Exactly solvable pieces for the spin-1 Heisenberg model on a 1/8-depleted face-centred cubic lattice, J = (1, 2/3)

Spins 1 sit on an infinite face-centred cubic lattice with 1/8 of its sites removed. Its 3D cell has seven sites (A, B1 to B6), and B2(0,1,1) is B2 shifted by (0,1,1) cells. Each cell's 36 bonds form two symmetry classes:
class 1, J₁ = 1: B1–B2, B1–B2(0,1,1), B1–B3, B1–B3(0,1,0), B1–B4, B1–B4(1,0,0), B1–B6, B1–B6(1,0,1), B2–B3, B2–B3(0,0,−1), B2–B5, B2–B5(1,0,0), B2–B6, B2–B6(1,−1,0), B3–B4, B3–B4(1,−1,0), B3–B5, B3–B5(1,0,1), B4–B5, B4–B5(0,1,1), B4–B6, B4–B6(0,0,1), B5–B6, B5–B6(0,−1,0) (making a connected net)
class 2, J₂ = 2/3: A–B1(−1,0,0), A–B1(0,−1,0), A–B2(−1,0,0), A–B2(0,0,1), A–B3, A–B3(−1,0,0), A–B4, A–B4(0,−1,0), A–B5, A–B5(0,0,1), A–B6(0,−1,0), A–B6(0,0,1) (making a connected net)
H = Σ J Sᵢ·Sⱼ counts each bond once, with ħ = 1. Bound the ground-state energy per site, e.

Decimal bounds are rounded outwards (lower ones down, upper ones up). Gaps and percentages come from the printed numbers.

Let cₖ be the mean of ⟨S·S⟩ over class k. The classes have 24/7 and 12/7 bonds per site, so e = (24/7)c₁ + (8/7)c₂. An operator inequality on a small piece, averaged over its symmetry copies, constrains c₁ and c₂ in any state. Minimizing e under such constraints gives a lower bound. A piece's sites are numbered as listed, and a sum of spins shares its letter with its quantum number.

Single bonds allow −2 ≤ c₁, c₂ ≤ 1, so e ≥ −64/7, with the optimum c = (−2, −2).

Stars.
(a) On the ten-arm star {B1, B2, B3, B4, B6, A(1,0,0), A(0,1,0), B3(0,1,0), B4(1,0,0), B2(0,1,1), B6(1,0,1)}, K = S₂+…+S₁₁ and T = S₁+K give S₁·K = (1/2)T(T+1) − (1/2)K(K+1) − 1, with minimum −11 at (K, T) = (10, 9) (next −10 at (9, 8), then −9 at (8, 7)). Its bonds 1–2, 1–3, 1–4, 1–5, 1–8, 1–9, 1–10, 1–11 (class 1) and 1–6, 1–7 (class 2) give 8c₁ + 2c₂ ≥ −11, which the last optimum's −20 violates.
(b) On the twelve-arm star {A, B3, B4, B5, B1(−1,0,0), B1(0,−1,0), B2(−1,0,0), B2(0,0,1), B3(−1,0,0), B4(0,−1,0), B5(0,0,1), B6(0,−1,0), B6(0,0,1)}, K = S₂+…+S₁₃ and T = S₁+K give S₁·K = (1/2)T(T+1) − (1/2)K(K+1) − 1, with minimum −13 at (K, T) = (12, 11) (next −12 at (11, 10), then −11 at (10, 9)). Its twelve bonds of class 2 give 12c₂ ≥ −13, which the last optimum's −24 violates.
By (a) and (b), e = (3/7)(8c₁ + 2c₂) + (1/42)(12c₂) ≥ −33/7 − 13/42 = −211/42, now at c = (−53/48, −13/12).

Simplices.
(c) On the triangle {B1, B2, B3}, T = S₁+S₂+S₃ gives S₁·S₂ + S₁·S₃ + S₂·S₃ = (1/2)T(T+1) − 3, with minimum −3 at T = 0 (next −2 at 1, then 0 at 2). Its three bonds of class 1 give 3c₁ ≥ −3, which the last optimum's −53/16 violates.
(d) On the tetrahedron {B1, B2, B3, A(1,0,0)}, T = S₁+S₂+S₃+S₄ gives S₁·S₂ + S₁·S₃ + S₁·S₄ + S₂·S₃ + S₂·S₄ + S₃·S₄ = (1/2)T(T+1) − 4, with minimum −4 at T = 0 (next −3 at 1, then −1 at 2). Its bonds 1–2, 1–3, 2–3 (class 1) and 1–4, 2–4, 3–4 (class 2) give 3c₁ + 3c₂ ≥ −4, which the last optimum's −105/16 violates.
By (c) and (d), e = (16/21)(3c₁) + (8/21)(3c₁ + 3c₂) ≥ −16/7 − 32/21 = −80/21, now at c = (−1, −1/3).

Complete multipartite pieces gain nothing, as c = (−1, −1/3) still satisfies all 3 inequalities kept for these pieces, which aren't listed here.

Pieces with weighted inner bonds.
(e) On the 6-site piece {A, B3, B4, B5, B1(0,−1,0), B2(0,0,1)}, K = S₁+S₂, L = S₃+S₄, M = S₅+S₆, N = L+M and T = K+N give 3K·N + 3S₅·S₆ + 3S₃·S₄ + 4S₁·S₂ = (3/2)T(T+1) − (3/2)N(N+1) + (3/2)M(M+1) + (3/2)L(L+1) + (1/2)K(K+1) − 20, with minimum −20 at (K, L, M, N, T) = (0, 0, 0, 0, 0), (2, 1, 1, 2, 0), (2, 1, 2, 3, 1) and (2, 2, 2, 4, 2) (next −19 at (1, 0, 1, 1, 0) and (1, 1, 1, 2, 1)), up to swapping like groups of sites. Its six class-1 and five class-2 bonds, counted with their weights, give 18c₁ + 16c₂ ≥ −20, which the last optimum's −70/3 violates.
(f) On the 9-site piece {B1, B2, B4, B3, B6, B3(0,1,0), B6(1,0,1), B4(1,0,0), B2(0,1,1)}, K = S₂+S₃, L = S₄+S₅, M = K+L, N = S₆+S₇, P = S₈+S₉, Q = N+P, R = M+Q and T = S₁+R give 3S₁·R + N·P + K·L = (3/2)T(T+1) − (3/2)R(R+1) + (1/2)Q(Q+1) − (1/2)P(P+1) − (1/2)N(N+1) + (1/2)M(M+1) − (1/2)L(L+1) − (1/2)K(K+1) − 3, with minimum −21 at (K, L, M, N, P, Q, R, T) = (2, 2, 2, 2, 2, 2, 4, 3), (2, 2, 2, 2, 2, 3, 5, 4) and (2, 2, 3, 2, 2, 3, 6, 5) (next −20), up to swapping like groups of sites. Its 16 bonds of class 1, counted with their weights, give 32c₁ ≥ −21, which the last optimum's −32 violates.
By (e) and (f), e = (1/14)(18c₁ + 16c₂) + (15/224)(32c₁) ≥ −10/7 − 45/32 = −635/224, now at c = (−21/32, −131/256).

Trial states give upper bounds.
Point the spins in a plane, with A at 0°, B1 at 0°, B2 at 135°, B3 at 225°, B4 at 135°, B5 at 0°, B6 at 225° in every cell. Then c₁ = (1/3)cos 90° + (2/3)cos 135° and c₂ = (1/3)cos 0° + (2/3)cos 135°, so e ≤ −1.7740.
Put B2, B3, B4 and B6 down and A, B1 and B5 up in every cell. Then 16 of 24 and 8 of 12 bonds are antiparallel, so c = (−1/3, −1/3) and e ≤ −32/21 < −1.5238.
On each antiparallel bond, with i up and j down, now apply exp(−2iθ SˣᵢSʸⱼ), and write s = sin θ, u = cos θ. These gates commute, and a partner of spin S shortens a site's mean spin by u^(2S). Summing 2S over a site's partners gives m = 16 (A, B1, B5) and 12 (B2, B3, B4, B6). With g = uᵐ⁻¹, a gated bond's ⟨S·S⟩ is multiplied by gᵢgⱼ + s(gᵢ + gⱼ), and any other's by u^(2S) for each partner that its ends don't share:
  c₁ = (1/3)u¹² − (2/3)u²⁶ − (2/3)su¹¹ − (2/3)su¹⁵
  c₂ = (1/3)u¹⁶ − (2/3)u²⁶ − (2/3)su¹¹ − (2/3)su¹⁵
At s = 0.1, c ≈ (−0.3961, −0.4023) and e ≤ −1.8178.
Or isolate the octahedron {B1, B5, B2, B4, B3, B6}, repeated in every cell, and leave the other spin unpolarized. Rotation-averaged ground states make all other bonds vanish. On {B1, B5, B2, B4, B3, B6}, K = S₁+S₂, L = S₃+S₄, M = S₅+S₆ and T = K+L+M give K·L + K·M + L·M = (1/2)T(T+1) − (1/2)M(M+1) − (1/2)L(L+1) − (1/2)K(K+1), with minimum −9 at (K, L, M, T) = (2, 2, 2, 0). So e ≤ (−9)/7 = −9/7 < −1.2857.

Each row keeps the pieces above it, except in the last column. Gaps run from the exact fractions above to the −1.8178 of the gated state, relative to its magnitude.
pieces added | inequalities kept for these pieces (the strongest for each left side) | e ≥ | gap | e ≥ from these and single bonds
single bonds | 4 | −9.1429 | 403% | −9.1429
stars | 7 | −5.0239 | 176% | −5.0239
simplices | 3 | −3.8096 | 110% | −3.8096
complete multipartite pieces | 3 | −3.8096 | 110% | −5.7143
pieces with weighted inner bonds | 84 | −2.8349 | 56% | −2.8349
The last column also rests on:
  4c₁ + 4c₂ ≥ −10, from equal weights on the complete bipartite graph of 2 + 4 sites {A, B3, B4, B5, B1(0,−1,0), B2(0,0,1)}
  8c₁ ≥ −10, from equal weights on the complete bipartite graph of 2 + 4 sites {B1, B5, B2, B3, B4, B6}
  for complete multipartite pieces, e = (2/7)(4c₁ + 4c₂) + (2/7)(8c₁) ≥ −20/7 − 20/7 = −40/7
Of the inequalities kept in all rows together, 89 aren't printed above, as no bound in the table needs them.

So −2.8349 ≤ e ≤ −1.8178. The gated state leaves slack 6.4334 in (e) and 8.3248 in (f). Multiplied by 1/14 and 15/224, that is 45% and 55% of the gap of 1.0171. With e ≤ −1.8178, single bonds and the lettered inequalities force −0.657 ≤ c₁ ≤ −0.181; −1.046 ≤ c₂ ≤ 0.379.

Varying J₂ alone also uses:
  3c₁ + 6c₂ ≥ −6, from weights 2 (1–2, 1–3, 1–4) and 1 (2–3, 2–4, 3–4) on the tetrahedron {A, B3, B4, B5}
The bound is then a broken line:
J₂ | optimal c | e ≥
0 to 16/9 | (−21/32, −131/256) | −9/4 − (393/448)J₂
16/9 to 2 | (−2/5, −4/5) | −48/35 − (48/35)J₂